Power iteration with two-sided bounds for the spin-1 XXZ model on an open chain of three sites

The bonds ⟨ij⟩ are 1–2, 2–3. H = Σ J [SᵢˣSⱼˣ + SᵢʸSⱼʸ + Δ SᵢᶻSⱼᶻ], in the sector whose total Sᶻ is N below its maximum. Enclose the lowest eigenvalue E₀ for
  (a) N = 2; J = 2; Δ = 1
  (b) N = 2; J = 2; Δ = 4
  (c) N = 2; J = 2; Δ = 0
  (d) N = 2; J = 2; Δ = −2

Bounds are rounded outwards (lower ones down, upper ones up). Percentages come from the rounded numbers as printed.

(a) Turn site 2 by π about z, which reverses the sign of the transverse terms (Marshall). Label each site by its number m of steps down from Sᶻ = 1, and write each coefficient as ψ times the root of the product of the binomial coefficients C(2, m). No off-diagonal element is positive, so by Perron–Frobenius some ground state is nonnegative and has every symmetry. Up to the site permutation (1 3), the amplitudes (with their weights) are ψ₁ on 200 (2), ψ₂ on 110 (8), ψ₃ on 101 (4), ψ₄ on 020 (1). The weight w counts the configurations that share an amplitude, times that product. H is symmetric for the squared norm Σ wψ², and ⟨H⟩ = Σ wψ(Hψ)/Σ wψ². On the amplitudes, H acts as
  (Hψ)₁ = −4ψ₂
  (Hψ)₂ = −ψ₁ − 2ψ₃ − ψ₄
  (Hψ)₃ = −4ψ₂
  (Hψ)₄ = −8ψ₂ − 4ψ₄

For any positive ψ, E₀ lies between the least and the greatest ratio Hψ/ψ (Collatz–Wielandt), taken entry by entry. A well-chosen constant minus H amplifies the ground state. Apply 1 − H repeatedly, removing common factors. Each row gives valid bounds, rounded outwards, with the first entry that sets each, and the best are kept:
ψ | Hψ | least ratio | greatest ratio
(1, 1, 1, 1) | (−4, −4, −4, −12) | −12.0000 (ψ₄) | −4.0000 (ψ₁)
(5, 5, 5, 13) | (−20, −28, −20, −92) | −7.0770 (ψ₄) | −4.0000 (ψ₁)
(25, 33, 25, 105) | (−132, −180, −132, −684) | −6.5143 (ψ₄) | −5.2800 (ψ₁)
(157, 213, 157, 789) | (−852, −1260, −852, −4860) | −6.1597 (ψ₄) | −5.4267 (ψ₁)
The last ψ has ⟨H⟩ = −6784164/1133367 ≤ −5.9858.

Hence −6.1597 ≤ E₀ ≤ −5.9858, a gap of 8.8% of the trial energy's depth below the best unsymmetrized configuration (at −4). Numerically (uncertified) E₀ ≈ −6.0000, so the lower bound has 92% of the slack.

(b) Now
  (Hψ)₁ = −4ψ₂
  (Hψ)₂ = −ψ₁ − 2ψ₃ − ψ₄
  (Hψ)₃ = −4ψ₂
  (Hψ)₄ = −8ψ₂ − 16ψ₄

Apply −H repeatedly:
ψ | Hψ | least ratio | greatest ratio
(1, 1, 1, 1) | (−4, −4, −4, −24) | −24.0000 (ψ₄) | −4.0000 (ψ₁)
(1, 1, 1, 6) | (−4, −9, −4, −104) | −17.3334 (ψ₄) | −4.0000 (ψ₁)
(4, 9, 4, 104) | (−36, −116, −36, −1736) | −16.6924 (ψ₄) | −9.0000 (ψ₁)
(9, 29, 9, 434) | (−116, −461, −116, −7176) | −16.5346 (ψ₄) | −12.8888 (ψ₁)
The last ψ has ⟨H⟩ = −3227600/195570 ≤ −16.5035.

Hence −16.5346 ≤ E₀ ≤ −16.5035, a gap of 6.2% of the trial energy's depth below the best unsymmetrized configuration (at −16). Numerically E₀ ≈ −16.5070, so the lower bound has 89% of the slack.

(c) Now
  (Hψ)₁ = −4ψ₂
  (Hψ)₂ = −ψ₁ − 2ψ₃ − ψ₄
  (Hψ)₃ = −4ψ₂
  (Hψ)₄ = −8ψ₂

Apply 2 − H repeatedly:
ψ | Hψ | least ratio | greatest ratio
(1, 1, 1, 1) | (−4, −4, −4, −8) | −8.0000 (ψ₄) | −4.0000 (ψ₁)
(3, 3, 3, 5) | (−12, −14, −12, −24) | −4.8000 (ψ₄) | −4.0000 (ψ₁)
(9, 10, 9, 17) | (−40, −44, −40, −80) | −4.7059 (ψ₄) | −4.4000 (ψ₂)
(29, 32, 29, 57) | (−128, −144, −128, −256) | −4.5000 (ψ₂) | −4.4137 (ψ₁)
(93, 104, 93, 185) | (−416, −464, −416, −832) | −4.4973 (ψ₄) | −4.4615 (ψ₂)
The last ψ has ⟨H⟩ = (−77376 − 386048 − 154752 − 153920)/(17298 + 86528 + 34596 + 34225) ≤ −4.4721.

Hence −4.4973 ≤ E₀ ≤ −4.4721, a gap of 0.56% of the trial energy's depth below the best unsymmetrized configuration (at 0). Numerically E₀ ≈ −4.47214, so the lower bound has over 99% of the slack.

(d) Now
  (Hψ)₁ = −4ψ₂
  (Hψ)₂ = −ψ₁ − 2ψ₃ − ψ₄
  (Hψ)₃ = −4ψ₂
  (Hψ)₄ = −8ψ₂ + 8ψ₄

Apply 7 − H repeatedly:
ψ | Hψ | least ratio | greatest ratio
(1, 1, 1, 1) | (−4, −4, −4, 0) | −4.0000 (ψ₁) | 0.0000 (ψ₄)
(11, 11, 11, 7) | (−44, −40, −44, −32) | −4.5715 (ψ₄) | −3.6363 (ψ₂)
(121, 117, 121, 81) | (−468, −444, −468, −288) | −3.8678 (ψ₁) | −3.5555 (ψ₄)
The last ψ has ⟨H⟩ = (−113256 − 415584 − 226512 − 23328)/(29282 + 109512 + 58564 + 6561) ≤ −3.8185.

Hence −3.8678 ≤ E₀ ≤ −3.8185, a gap of 1.3% of the trial energy's depth below the best unsymmetrized configuration (at 0). Numerically E₀ ≈ −3.8190, so the lower bound has 99% of the slack.